Diffusion coefficient of an exclusion process whose hops depend on four neighbours

Each site of an infinite chain is empty (0) or holds a particle (1). Strings of adjacent sites change at these rates:
001001 ⇌ 000101: 2 both ways
001010 ⇌ 000110: 2 both ways
001011 ⇌ 000111: 1 both ways
011000 ⇌ 010100: 2 both ways
011001 ⇌ 010101: 1 both ways
011010 ⇌ 010110: 1 both ways
011011 ⇌ 010111: 2 both ways
101000 ⇌ 100100: 2 both ways
101001 ⇌ 100101: 1 both ways
101010 ⇌ 100110: 1 both ways
101011 ⇌ 100111: 2 both ways
111000 ⇌ 110100: 1 both ways
111001 ⇌ 110101: 2 both ways
111010 ⇌ 110110: 2 both ways
111011 ⇌ 110111: 2 both ways
In equilibrium the sites are independent, and 0, 1 have probabilities 1/2, 1/2. Particles are conserved, so there is no gap: if nothing else is conserved, hydrodynamics predicts that a wave of small wave number k relaxes at the rate Dk². Bound the Green–Kubo coefficient D.

Bounds are rounded outwards (lower ones down, upper ones up). Percentages come from the printed bounds, and the one after “at least” is rounded down.

The density is 1/2, and the particle number's variance per site is χ = 1/4. By the Varadhan–Spohn formula, Dχ is the infimum of ΣPc(d + δG)². The sum is over the forward moves, of probability P, rate c and particle displacement d, and δG is the change in any weighted count G of local patterns. G = 0 gives Dχ ≤ (1/64)(2) + (1/64)(2) + (1/64) + (1/64)(2) + (1/64) + (1/64) + (1/64)(2) + (1/64)(2) + (1/64) + (1/64) + (1/64)(2) + (1/64) + (1/64)(2) + (1/64)(2) + (1/64)(2) = 3/8, so D ≤ 3/2.

Upper bounds. Let N count a pattern, with * for any site. Scaling one count optimally removes b²/A, where b = ΣPc·d·δG and A = ΣPc·δG². For G = N(1*111) − N(111*1), the flux Pc splits by (d, δG) as (1, −1): 15/256, (1, 0): 259/1024, (1, 1): 31/512, (1, 2): 3/1024. The distinct gains from a pattern of up to 5 sites that contains no 0, alone or less its mirror image:
G | b | A | D ≤
N(1*111) | 1/256 | 27/256 | 1.500
N(1*111) − N(111*1) | 1/128 | 67/512 | 1.499
Together, N(1*111) − N(111*1), N(1*11) − N(11*1) and N(1**11) − N(11**1) have A = [[67,44,37], [44,112,−24], [37,−24,88]]/512 and b = (1/128, 0, 0). The weights −A⁻¹b = (−0.169, 0.0866, 0.0946) remove b·A⁻¹b, and give D ≤ 1.495.

Lower bounds. Take other reversible rates a, of either sign, on the same moves, such that forward minus backward rates in a window equal h(window less its last site) − h(window less its first). Then ΣPa·δG = 0 for every G, and Cauchy–Schwarz gives Dχ ≥ (ΣPad)²/Σ(Pa²/c).
With each rule padded to 6 sites, take a = 4 for 001001→000101, 5 for 001010→000110, 7 for 001011→000111, 5 for 011000→010100, 9 for 011001→010101, 8 for 011010→010110, 10 for 011011→010111, 4 for 101000→100100, 8 for 101001→100101, 9 for 101010→100110, 11 for 101011→100111, 7 for 111000→110100, 11 for 111001→110101, 10 for 111010→110110, 12 for 111011→110111. Then h = 4[**1*1] + 5[**11*] − 2[**111] − 4[*1**1] − [*1*1*] + 2[*1*11] + 5[*11**] − 2[*111*] − 4[1**1*] + 4[1*1**] + 2[11*1*] − 2[111**], where brackets test a pattern. So Dχ ≥ (15/8)²/(361/32), and D ≥ 450/361.

Optimizing over all patterns, or all such rates, within a window:
sites | independent choices of a | D ≥ | D ≤ | seconds
2 | – | – | 1.500 | <0.01
3 | – | – | 1.500 | <0.01
4 | – | – | 1.500 | <0.01
5 | – | – | 1.495 | 0.01
6 | 3 | 1.247 | 1.406 | 0.03
7 | – | – | 1.400 | 0.1
8 | 8 | 1.264 | 1.399 | 0.8
10 | 27 | 1.302 | – | 1

So 1.302 ≤ D ≤ 1.399, a width of 6.9% of the upper bound. The uncorrelated estimate G = 0 is too high by at least 7.2%. With the same rates at other densities (a on 8 sites, G on 7):
density | bound from G = 0 | D ≥ | D ≤
1/10 | 0.6392 | 0.5464 | 0.5889
1/4 | 1.157 | 0.8990 | 1.027
3/4 | 1.782 | 1.709 | 1.751
9/10 | 1.952 | 1.937 | 1.945